Bounds on the lowest ²Σ⁺ and ⁴Σ⁺ levels of BeH₂³⁺ (line with spacings R and 3R/2, R = 1.25 bohr)

Three electrons move in the continuum around fixed nuclei: H(1), Be and H(2) lie on a line in that order, with spacings R and 3R/2, where R = 1.25. In atomic units Ĥ = h₁ + h₂ + h₃ + 1/r₁₂ + 1/r₁₃ + 1/r₂₃, with h = −∇²/2 − 1/r_H(1) − 4/r_Be − 1/r_H(2). Energies omit the nuclear repulsion, 4/1.25 + 4/1.875 + 1/3.125 ≈ 5.653. The point group is C∞v, of whose rotations about the z axis only multiples of 45° are used to sort the states. In each of the sectors ²Σ⁺ (totally symmetric) and ⁴Σ⁺, the levels are E₀ ≤ E₁ ≤ …, with each multiplet counted once. Enclose E₀.

Bounds are rounded outwards (lower ones and ρ down, upper ones up). Percentage gaps come from the printed numbers.

The simplest bound unites the centres. With the hydrogen-like g_A = −∇²/2 − 6/r_A, h = (1/6)g_H(1) + (2/3)g_Be + (1/6)g_H(2), so dropping the repulsion and filling each g's shells gives at least −40.5 for doublets (1s² 2s) and −27 for quartets (1s 2s 2p). The states of h below −0.9 are counted by the eigenvalues above 1 of its Birman–Schwinger kernel. Expanding that in 1950 Sturmians, with a bound on the rest, shows that eigenvalue number 31 is at most 0.94, so there are only 30: 10×σ + 6×π + 3×δ + φ. Gaussian orbitals |i⟩ approximate those, and 7×σ + 3×π + δ more allow for correlation. Bounds on their residuals prove h ≥ Σ eᵢ|i⟩⟨i| − 0.9(1 − P), where P projects on all 45. These are the main ones used below, with their radius about the centre of charge, their mean inverse distance from each kind of centre (which shows where they sit) and their e:

orbital | √⟨r²⟩ | ⟨1/r_H(1)⟩ | ⟨1/r_Be⟩ | ⟨1/r_H(2)⟩ | e
1σ | 0.447 | 0.81 | 4.00 | 0.53 | −9.338
2σ | 1.34 | 1.39 | 1.05 | 0.45 | −3.654
3σ | 1.49 | 0.53 | 1.00 | 0.87 | −3.258
1π | 1.26 | 0.67 | 1.07 | 0.48 | −3.136
4σ | 2.0 | 0.56 | 0.67 | 0.94 | −2.196
5σ | 2.4 | 0.67 | 0.66 | 0.48 | −1.827
1δ | 2.2 | 0.46 | 0.55 | 0.39 | −1.683
1φ | 3.5 | 0.31 | 0.34 | 0.29 | −1.037

Without repulsion a configuration has its bare energy, the sum of its e. Bazley's projection restores part of the repulsion: by Cauchy–Schwarz, 1/r₁₂ is at least the operator that is (Q r₁₂ Q)⁻¹ on a set Q of orbital pairs and 0 elsewhere. One use of it is to split Ĥ into pairs, as half the sum of hᵢ + hⱼ + 2/rᵢⱼ. Each term is then above −11.346 (³Σ⁺) as a triplet and −14.495 (¹Σ⁺) as a singlet. That gives (3/4)(−11.346 − 14.495) ≥ −19.381 for doublets, which have on average 3/2 pairs of each kind, and (3/2)(−11.346) ≥ −17.019 for quartets, whose three pairs are all triplets. With the three projected repulsions kept together, a state with an electron outside P is only known to lie above the other two electrons' bound plus that electron's −0.9. That is a ceiling on the bounds, at −16.484 − 0.9 = −17.384 for doublets and −12.127 − 0.9 = −13.027 for quartets. With all pairs in Q, the sectors with the lowest bounds are:

sector | lowest configuration | bare | configurations | E₀ ≥
²Σ⁺ | (1σ)² 2σ | −9.338 − 9.338 − 3.654 = −22.330 | 3698 | −18.464
²Π | (1σ)² 1π | −9.338 − 9.338 − 3.136 = −21.812 | 5118 | −17.951
²Δ | (1σ)² 1δ | −9.338 − 9.338 − 1.683 = −20.359 | 3740 | ceiling
²Φ | (1σ)² 1φ | −9.338 − 9.338 − 1.037 = −19.713 | 2462 | ceiling
⁴Σ⁺ | 1σ 2σ 3σ | −9.338 − 3.654 − 3.258 = −16.250 | 1574 | −14.221
⁴Π | 1σ 2σ 1π | −9.338 − 3.654 − 3.136 = −16.128 | 2429 | −13.805
⁴Σ⁻ | 1σ (1π)² | −9.338 − 3.136 − 3.136 = −15.610 | 1132 | −13.266
⁴Δ | 1σ 2σ 1δ | −9.338 − 3.654 − 1.683 = −14.675 | 1737 | ceiling
⁴Φ | 1σ 1π 1δ | −9.338 − 3.136 − 1.683 = −14.157 | 1141 | ceiling

The next bare energies in ²Σ⁺ are (1σ)² 3σ at −21.934, (1σ)² 4σ at −20.872 and (1σ)² 5σ at −20.503. The next bare energies in ⁴Σ⁺ are 1σ 2σ 4σ at −15.188, 1σ 2σ 5σ at −14.819 and 1σ 3σ 4σ at −14.792. With Q limited to pairs of the lowest orbitals (47 s in all), the ceiling and the first two levels' bounds are:

orbitals | ²Σ⁺ ceiling | E₀ ≥ | E₁ ≥ | ⁴Σ⁺ ceiling | E₀ ≥ | E₁ ≥
2 | −17.735 | −20.094 | −19.032 | −13.497 | −15.473 | −14.794
3 | −17.693 | −18.990 | −18.859 | −13.375 | −14.405 | −14.350
5 | −17.689 | −18.986 | −18.854 | −13.108 | −14.405 | −14.350
8 | −17.680 | −18.844 | −18.691 | −13.106 | −14.348 | −14.034
12 | −17.664 | −18.806 | −18.660 | −13.079 | −14.307 | −13.474
18 | −17.659 | −18.799 | −18.654 | −13.078 | −14.304 | −13.397
30 | −17.651 | −18.784 | −18.641 | −13.071 | −14.293 | −13.390
36 | −17.599 | −18.709 | −18.571 | −13.051 | −14.260 | −13.353
45 | −17.384 | −18.464 | −18.329 | −13.027 | −14.221 | −13.318

For a normalized ψ of K symmetrized correlated Gaussians, λ = ⟨Ĥ⟩ is an upper bound and r = (Ĥ − λ)ψ is the residual. If λ < ρ ≤ E₁, then (Ĥ − E₀)(Ĥ − ρ) ≥ 0, which gives Temple's E₀ ≥ λ − ‖r‖²/(ρ − λ). Even with half its kinetic energy, h is certified to stay above −18.5. So with T the electrons' kinetic energy and any s > 0, Ĥ + c ≥ (T + s)/2 for c = 55.5 + s/2. Dividing the product by Ĥ + c discounts the residual's short wavelengths, and gives the weighted bound E₀ ≥ λ − μ(ρ + c)/(ρ − λ) for a certified μ ≥ 2⟨r|(T + s)⁻¹|r⟩. Both norms are rounded up far enough to cover the rounding of λ.

In ²Σ⁺ the bound on E₁, −18.329, is below the best λ, so Lehmann's matrix form of both bounds treats two Ritz functions together, which only needs ρ ≤ E₂. Bazley's bound on that level is −17.556. With ρ = −17.556, s = 20 and c = 65.5, the bounds on E₀ are:

K | λ₀ | λ₁ | unweighted bound | weighted bound | seconds
16 | −18.214 | −18.087 | −126.1 | −26.514 | 1.4
32 | −18.268 | −18.138 | −80.8 | −21.277 | 3.9
64 | −18.287 | −18.154 | −52.9 | −19.035 | 14
128 | −18.293 | −18.159 | −35.1 | −18.471 | 48
256 | −18.294 | −18.160 | −27.52 | −18.330 | 190

⁴Σ⁺ has ρ = −13.318, s = 20 and c = 65.5:

K | λ | ‖r‖² | μ | Temple's bound | weighted bound | seconds
4 | −13.952 | 57.4 | 0.210 | −104.5 | −31.237 | 0.3
8 | −14.084 | 40.1 | 0.107 | −66.5 | −21.374 | 0.7
16 | −14.161 | 29.6 | 0.0553 | −49.3 | −17.585 | 1.7
32 | −14.193 | 18.5 | 0.0190 | −35.4 | −15.327 | 4.7
64 | −14.203 | 8.93 | 0.00491 | −24.3 | −14.493 | 15
128 | −14.2059 | 5.66 | 0.00130 | −20.59 | −14.2824 | 48
256 | −14.2064 | 2.88 | 0.000259 | −17.45 | −14.2217 | 190

In the last row ρ − λ = 0.8884, so the weighted bound subtracts 0.000259·52.182/0.8884 ≤ 0.0153.

Here are the lower bounds together. In brackets is each one's gap to the best upper bound, relative to the ionization energy (the ion's ground energy, from a separate trial function, less this level's upper bound: −16.328 + 18.294 = 1.966 for ²Σ⁺) and the mean electron repulsion (1.872 for ⁴Σ⁺).

method | ²Σ⁺ | ⁴Σ⁺
united centres | −40.5 (1130%) | −27 (683%)
bare | −22.330 (205%) | −16.250 (109%)
pairs | −19.381 (55%) | −17.019 (150%)
Bazley, 45 orbitals | −18.464 (8.6%) | −14.221 (0.78%)
Temple | −27.52 (469%) | −17.45 (173%)
weighted | −18.330 (1.8%) | −14.2217 (0.82%)
E₀ ∈ | [−18.330, −18.294] | [−14.221, −14.2064]

⁴Σ⁺ − ²Σ⁺ is in [4.073, 4.1236], and the first row whose bound on ⁴Σ⁺ proves that order is "bare". Adding at least 5.653 for the centres puts ²Σ⁺ above −12.677, at least 1.420 above separated ground-state Be²⁺ + H + H⁺ (at most −(4 − 5/16)² − 1/2 ≤ −14.097, by a screened 1s² trial function). Adding at least 5.653 for the centres puts ⁴Σ⁺ above −8.568, at least 0.432 above separated ground-state Be³⁺ + H + H (−8 − 1/2 − 1/2 = −9). The lowest doublet is ²Σ⁺, as the same methods give ²Π ≥ −17.951 and at least −17.384 in every other sector. The lowest quartet is ⁴Σ⁺, as the same methods give ⁴Π ≥ −13.805, ⁴Σ⁻ ≥ −13.266 and at least −13.027 in every other sector. The last trial functions have these means, which are not bounds (Σ runs over the electrons or their pairs, and equivalent centres are averaged):

state | kinetic energy | r₁₂ | Σ1/rᵢⱼ | Σ1/r_H(1) | Σ1/r_Be | Σ1/r_H(2)
²Σ⁺ | 14.987 | 1.28 | 3.654 | 2.828 | 8.130 | 1.588
⁴Σ⁺ | 11.198 | 1.99 | 1.872 | 2.647 | 5.661 | 1.984